Completing the square for Li₅H₄¹⁸⁺ as a centred tetrahedron with a larger concentric inverted tetrahedron

Nucleus 1 (charge 3) is at the origin; nuclei 2–5 (charge 3) are 0.48 from the origin along (1,1,1), (1,−1,−1), (−1,1,−1) and (−1,−1,1); nuclei 6–9 (charge 1) are 0.72 from the origin along (−1,−1,−1), (−1,1,1), (1,−1,1) and (1,1,−1). They are held fixed. An electron in ℝ³, at distances r₁, …, r₉ from them, has H = −½Δ − 3/r₁ − … − 3/r₅ − 1/r₆ − 1/r₇ − 1/r₈ − 1/r₉ in atomic units. We bound its ground energy E from below by an inequality that holds point by point.

Bounds are rounded outwards (lower ones down, upper ones up), and the proved floor on W also leaves a small margin. Gaps, and the percentages of them closed, come from the printed numbers.

For any real vector field F, ‖∇ψ + Fψ‖² ≥ 0 shows that E is at least the infimum of W = V + ½div F − ½|F|², V being H's potential. With unit vectors uᵢ pointing away from the nuclei, div uᵢ = 2/rᵢ. So F = 3u₁ + 3u₂ + 3u₃ + 3u₄ + 3u₅ + u₆ + u₇ + u₈ + u₉ cancels V exactly, but reaches |F| = 19 far away and proves only E ≥ −180.5.

The point group Td makes the sites within {2–5} and {6–9} equivalent. The distances are
site | to 1 | to 2–5 | to 6–9
1 | – | 0.48 (×4) | 0.72 (×4)
2 | 0.48 | 0.784 (×3) | 0.72 (×3), 1.2
6 | 0.72 | 0.72 (×3), 1.2 | 1.18 (×3)

Keep those cusps but let F = Σ fᵢuᵢ weaken with tᵢ = rᵢ/(rᵢ + 0.6). Then V + ½div F = Σ [(fᵢ − Zᵢ)/rᵢ + ½uᵢ·∇fᵢ], Zᵢ being the charges. Tuning the coefficients, and then searching among round ones nearby, gives
f₁ = 3 − 2t₁ + 1.5t₁² + 4t₁(t₂+t₃+t₄+t₅) − t₁(t₆+t₇+t₈+t₉),
f₂ = 3 − 5.5t₂ − 3t₂² + 2.5t₂t₁ + 2t₂(t₃+t₄+t₅) − t₂(t₇+t₈+t₉),
f₆ = 1 − 2t₆ − 2.5t₆² − 4t₆t₁ + 4t₆t₂ − 1.5t₆(t₃+t₄+t₅) + 2t₆(t₇+t₈+t₉),
and the others by symmetry. Far away every t is 1, so Σ fᵢ = 14.5 + 4×0 + 4×(−2) = 6.5 and W = −21.125. At some nearer points, in floating point, with W from the two rounded columns before it:
point | all tᵢ | all fᵢ | V + ½div F | ½F² | W
midway 1–2 | 0.29 0.29 0.50 0.50 0.50 0.62 0.53 0.53 0.53 | 3.97 1.79 0.30 0.30 0.30 −0.61 0.45 0.45 0.45 | −30.114 | 2.324 | −32.438
midway 1–6 | 0.38 0.58 0.45 0.45 0.45 0.38 0.60 0.60 0.60 | 4.55 −0.15 0.96 0.96 0.96 0.80 −0.37 −0.37 −0.37 | −24.992 | 8.119 | −33.111
midway 2–7 | 0.45 0.38 0.61 0.52 0.52 0.65 0.38 0.60 0.60 | 5.07 1.59 −0.19 0.62 0.62 −1.14 0.73 −0.34 −0.34 | −21.972 | 10.874 | −32.846
midway 2–3 | 0.32 0.40 0.40 0.53 0.53 0.60 0.60 0.50 0.50 | 4.16 1.19 1.19 0.15 0.15 −0.30 −0.30 0.52 0.52 | −27.786 | 6.878 | −34.664
midway 6–7 | 0.41 0.57 0.57 0.41 0.41 0.49 0.49 0.63 0.63 | 4.72 0.06 0.06 1.27 1.27 0.42 0.42 −0.67 −0.67 | −24.349 | 10.417 | −34.766
At a nucleus W stays finite, but can depend on the direction of approach: −33.17 at 1, −32.99 ± 1.52 at 2 and −28.12 ± 3.86 at 6. The lowest value that a search finds is −34.80, at the distances 0.48, 0.44, 0.44, 0.85, 0.86, 1.1, 1.1, 0.59, 0.59 from the nuclei. Points prove nothing between them, so interval arithmetic covers space, up to symmetry, with about 20000 boxes, and proves W ≥ −34.9 in all of them and beyond. Hence E ≥ −34.9.

W is concave in the coefficients, so tuning them is a convex problem. The proved floors below come from unrounded coefficients, tuned with a penalty on their size and a margin far away to spare boxes; the last column is the optimum without those, on sample points and uncertified. If ten million boxes give no proof, the penalty is raised, and the table counts only the last try. Gaps are measured from the top of −33.7262 ≤ E ≤ −33.7172, which 20 Sturmian shells give in 2.1 s.
terms in fᵢ | coefficients | E ≥ | gap/(−E) | boxes | time | optimum
tᵢ | 3 | −42.1 | 25% | 4000 | 0.4 s | −41.7
up to tᵢ² | 6 | −37.9 | 12% | 50000 | 1.0 s | −37.7
up to tᵢ⁴ | 12 | −36.4 | 8.0% | 100000 | 1.1 s | −35.3
up to tᵢ², tᵢtⱼ | 16 | −34.1 | 1.1% | 3000000 | 48 s | −33.86
up to tᵢ³, tᵢtⱼ | 19 | −33.95 | 0.69% | 6000000 | 89 s | −33.78
up to tᵢ⁴, tᵢtⱼ, tᵢ²tⱼ, tᵢtⱼ² | 42 | −33.88 | 0.48% | 4000000 | 58 s | −33.73

From the optimum −37.7, two more powers of tᵢ close 60% of the gap, and the products tᵢtⱼ instead close 96%. Leaving out one product and its symmetric partners lowers the optimum −33.86 to −33.95 for t₁t₂ (0.48 apart), −33.95 for t₁t₆ (0.72 apart), −33.93 for t₂t₆ (1.2 apart), −33.92 for t₂t₃ (0.784 apart) and −33.90 for t₂t₇ (0.72 apart), but widens the fourth row's optimal gap by under a fifth for t₆t₇ (1.18 apart).